Proving which of two geometries is lower: hydrogen selenide with its Se–H3 bond stretched to 1.90 Å, in cc-pVDZ

A. Hydrogen selenide (H₂Se, SMILES [SeH2]). Its nuclei are fixed at these points, in Å:
Se −0.046 −0.032 0
H2 1.365 −0.307 0
H3 0.196 1.385 0
We keep 8 electrons in 23 localized RHF/cc-pVDZ orbitals, and freeze 28 core electrons. They are 4 filled, 2 empty valence and 17 outer. Its Hartree–Fock energy is −2400.97080 hartree.

B. Hydrogen selenide (H₂Se, SMILES [SeH2]), with its Se–H3 bond stretched from 1.44 to 1.90 Å. The nuclei that differ from A's are at H3 0.274 1.84 0. We keep 8 electrons in 23 localized RHF/cc-pVDZ orbitals, and freeze 28 core electrons. They are 4 filled, 2 empty valence and 17 outer. Its Hartree–Fock energy is −2400.92359 hartree.

Each has a Hamiltonian H in its orbitals, defined by its integrals rounded to doubles. Let E(A) and E(B) be their lowest singlet energies, in this finite basis and not the continuum. They are in millihartree, each measured from its own Hartree–Fock energy as rounded above. Hartree–Fock means the solution that our iterations reach, which need not be the lowest. Bounds are proved, rounding errors included, and other numbers are only computed. The bounds on each energy are rounded outwards, and their sums and differences come from the printed numbers. A solve can stop short of its optimum, usually by under 0.1 millihartree, so two solves of the same program can differ slightly. We want the change in total energy from A to B, with the nuclei fixed. Hartree–Fock puts it at 47.21, so it is D = 47.21 + E(B) − E(A).

To gauge the correlation, we look at some of the strongest pair excitations, which move both electrons of a filled orbital i to an empty one a. Each couples to Hartree–Fock by K = (ia|ia) and lies Δ above it, so mixing in that one alone changes the energy by Δ/2 − √(Δ²/4 + K²).
A. Pair excitations: σ(Se–H2) → σ*(Se–H2) has K = 124 and Δ = 1258, which give −12.1; pz(Se) → outer dz²(Se) has K = 83 and Δ = 1937, which give −3.6.
B. Pair excitations: σ(Se–H3) → σ*(Se–H3) has K = 134 and Δ = 671, which give −25.8; σ(Se–H2) → σ*(Se–H2) has K = 124 and Δ = 1266, which give −12.0.

A lower bound L comes from a semidefinite program that writes H − L as a sum of squares, plus terms that vanish at this electron number and spin. The P, Q and G conditions supply the squares O†O in which O is a sum of terms a_p a_q (P), of terms a†_p a†_q (Q), or of terms a†_p a_q and a constant (G). The T2′ condition supplies (C + u)†(C + u) + (C + v)(C + v)†, whose three-body parts cancel. Here C is a sum of cubic terms a†_p a_q a_r, and u and v are sums of single annihilators. We use the doublet part of T2′, in which C has spin ½ and is a sum of terms E_pq a_r, where E_pq = a†_p↑ a_q↑ + a†_p↓ a_q↓. The dual program minimizes the energy over one- and two-electron density matrices that give the vanishing terms a zero mean and no allowed square a negative one. No real state need have these relaxed density matrices. A square's mean is a quadratic form in its coefficients, so each condition says that this form's matrix has no negative eigenvalue. To write it, we normal-order the terms with respect to Hartree–Fock, and count distinct products of spin-orbital operators as orthonormal.

Upper bounds come from selected-CI trial states. For each energy we try two or more choices of orbitals and starting point, suggested by a rough solve with T2′ in full, and keep the most promising.

Errors don't cancel when we bound each energy separately: a lower bound on D needs lower bounds on the energies that it adds and upper bounds on those that it subtracts. We first compute a series of bounds on each energy, from cheap to costly. To see which of them matter for D, we then start from the cheapest and bring in the others one at a time. Each step goes where the slack is, as judged from the bounds already in use. We estimate each energy as its trial state's plus the second-order perturbation correction, and a bound's slack as its distance from that estimate. If a lower bound passes the estimate, we measure the slack from that bound instead. Where a second-order correction has too many terms to sum, we estimate it from a random sample of them. Until the sign of D is proved, we aim to prove the sign of its present estimate. A lower bound is raised by allowing T2′ on more index triples pqr, with any u and v. Occupied means filled in Hartree–Fock, and outer orbitals are the empty ones beyond the valence shells. We give the lowest eigenvalue of that T2′ matrix at the previous lower bound's relaxed density matrices, in thousandths. A negative eigenvalue is a violation, and any above −0.05 is shown as 0.

We start with the smallest trial states, and the lower bounds from P, Q and G alone:
energy | determinants | in | upper bound | correction | estimate | lower bound
E(A) | 997 | natural orbitals | −138.15 | −14.72 | −152.87 | −186.36
E(B) | 2,000 | natural orbitals | −151.92 | −9.97 | −161.89 | −197.63
So D ≥ 47.21 − 197.63 + 138.15 = −12.27 and D ≤ 47.21 − 151.92 + 186.36 = 81.65, and we estimate D ≈ 38.19.

Step 1, aiming to prove D > 0. The slack that we can reduce is 14.72 above E(A) and 35.74 below E(B).
We take the next lower bound on E(B), which allows T2′ on the 976 triples with at least two indices occupied, where the lowest eigenvalue is −9.5. Then E(B) ≥ −182.28, which gains 15.35.
So D ≥ 47.21 − 182.28 + 138.15 = 3.08.

That proves that A lies below B. We go on to narrow the interval.

Step 2. The slack that we can reduce is 33.49 below E(A), 14.72 above E(A), 20.39 below E(B) and 9.97 above E(B).
We take the next lower bound on E(A), which allows T2′ on the 976 triples with at least two indices occupied, where the lowest eigenvalue is −8.7. Then E(A) ≥ −170.39, which gains 15.97.
So D ≤ 47.21 − 151.92 + 170.39 = 65.68.

Step 3. The slack that we can reduce is 17.52 below E(A), 14.72 above E(A), 20.39 below E(B) and 9.97 above E(B).
We take the next lower bound on E(B), which allows T2′ on the 5308 triples with at least one index occupied, where the lowest eigenvalue is −11.3. Then E(B) ≥ −164.50, which gains 17.78.
So D ≥ 47.21 − 164.50 + 138.15 = 20.86.

Step 4. The slack that we can reduce is 17.52 below E(A), 14.72 above E(A), 2.61 below E(B) and 9.97 above E(B).
We take the next lower bound on E(A), which allows T2′ on the 5308 triples with at least one index occupied, where the lowest eigenvalue is −9.2. Then E(A) ≥ −154.69, which gains 15.70.
So D ≤ 47.21 − 151.92 + 154.69 = 49.98.

Step 5. The slack that we can reduce is 1.82 below E(A), 14.72 above E(A), 2.61 below E(B) and 9.97 above E(B).
We take the next trial state for E(A), of about 20,000 determinants. Then E(A) ≤ −150.05, which gains 11.90, and the correction of −2.38 makes the estimate −152.43.
So D ≥ 47.21 − 164.50 + 150.05 = 32.76.

Step 6. The slack that we can reduce is 2.26 below E(A), 2.38 above E(A), 2.61 below E(B) and 9.97 above E(B).
We take the next trial state for E(B), of about 40,000 determinants. Then E(B) ≤ −159.95, which gains 8.03, and the correction of −1.71 makes the estimate −161.66.
So D ≤ 47.21 − 159.95 + 154.69 = 41.95.

Step 7. The slack that we can reduce is 2.26 below E(A), 2.38 above E(A), 2.84 below E(B) and 1.71 above E(B).
We take the next lower bound on E(B), which allows T2′ on all 12167 triples, where the lowest eigenvalue is −0.8. Then E(B) ≥ −162.68, which gains 1.82.
So D ≥ 47.21 − 162.68 + 150.05 = 34.58.

Step 8. The slack that we can reduce is 2.26 below E(A), 2.38 above E(A) and 1.71 above E(B).
We take the next trial state for E(A), of about 400,000 determinants. Then E(A) ≤ −152.28, which gains 2.23, and the correction of −0.11 makes the estimate −152.39.
So D ≥ 47.21 − 162.68 + 152.28 = 36.81.

Step 9. The slack that we can reduce is 2.30 below E(A), 0.11 above E(A) and 1.71 above E(B).
We take the next lower bound on E(A), which allows T2′ on all 12167 triples, where the lowest eigenvalue is −0.5. Then E(A) ≥ −153.24, which gains 1.45.
So D ≤ 47.21 − 159.95 + 153.24 = 40.50.

Step 10. The slack that we can reduce is 0.11 above E(A) and 1.71 above E(B).
We take the next trial state for E(B), of about 200,000 determinants. Then E(B) ≤ −161.28, which gains 1.33, and the correction of −0.33 makes the estimate −161.61.
So D ≤ 47.21 − 161.28 + 153.24 = 39.17.

Step 11. The slack that we can reduce is 0.11 above E(A) and 0.33 above E(B).
We take the next trial state for E(B), of about 1.4 million determinants. Then E(B) ≤ −161.60, which gains 0.32, and the correction of −0.03 makes the estimate −161.63.
So D ≤ 47.21 − 161.60 + 153.24 = 38.85.

Step 12. The slack that we can reduce is 0.11 above E(A).
We take the next trial state for E(A), of about 1.7 million determinants. Then E(A) ≤ −152.37, which gains 0.09, and the correction of −0.01 makes the estimate −152.38.
So D ≥ 47.21 − 162.68 + 152.37 = 36.90.

In the end 36.90 ≤ D ≤ 38.85, which is about 23.2 to 24.4 kcal/mol. The estimated slack that remains is 1.91 in the lower bounds and 0.04 in the upper bounds.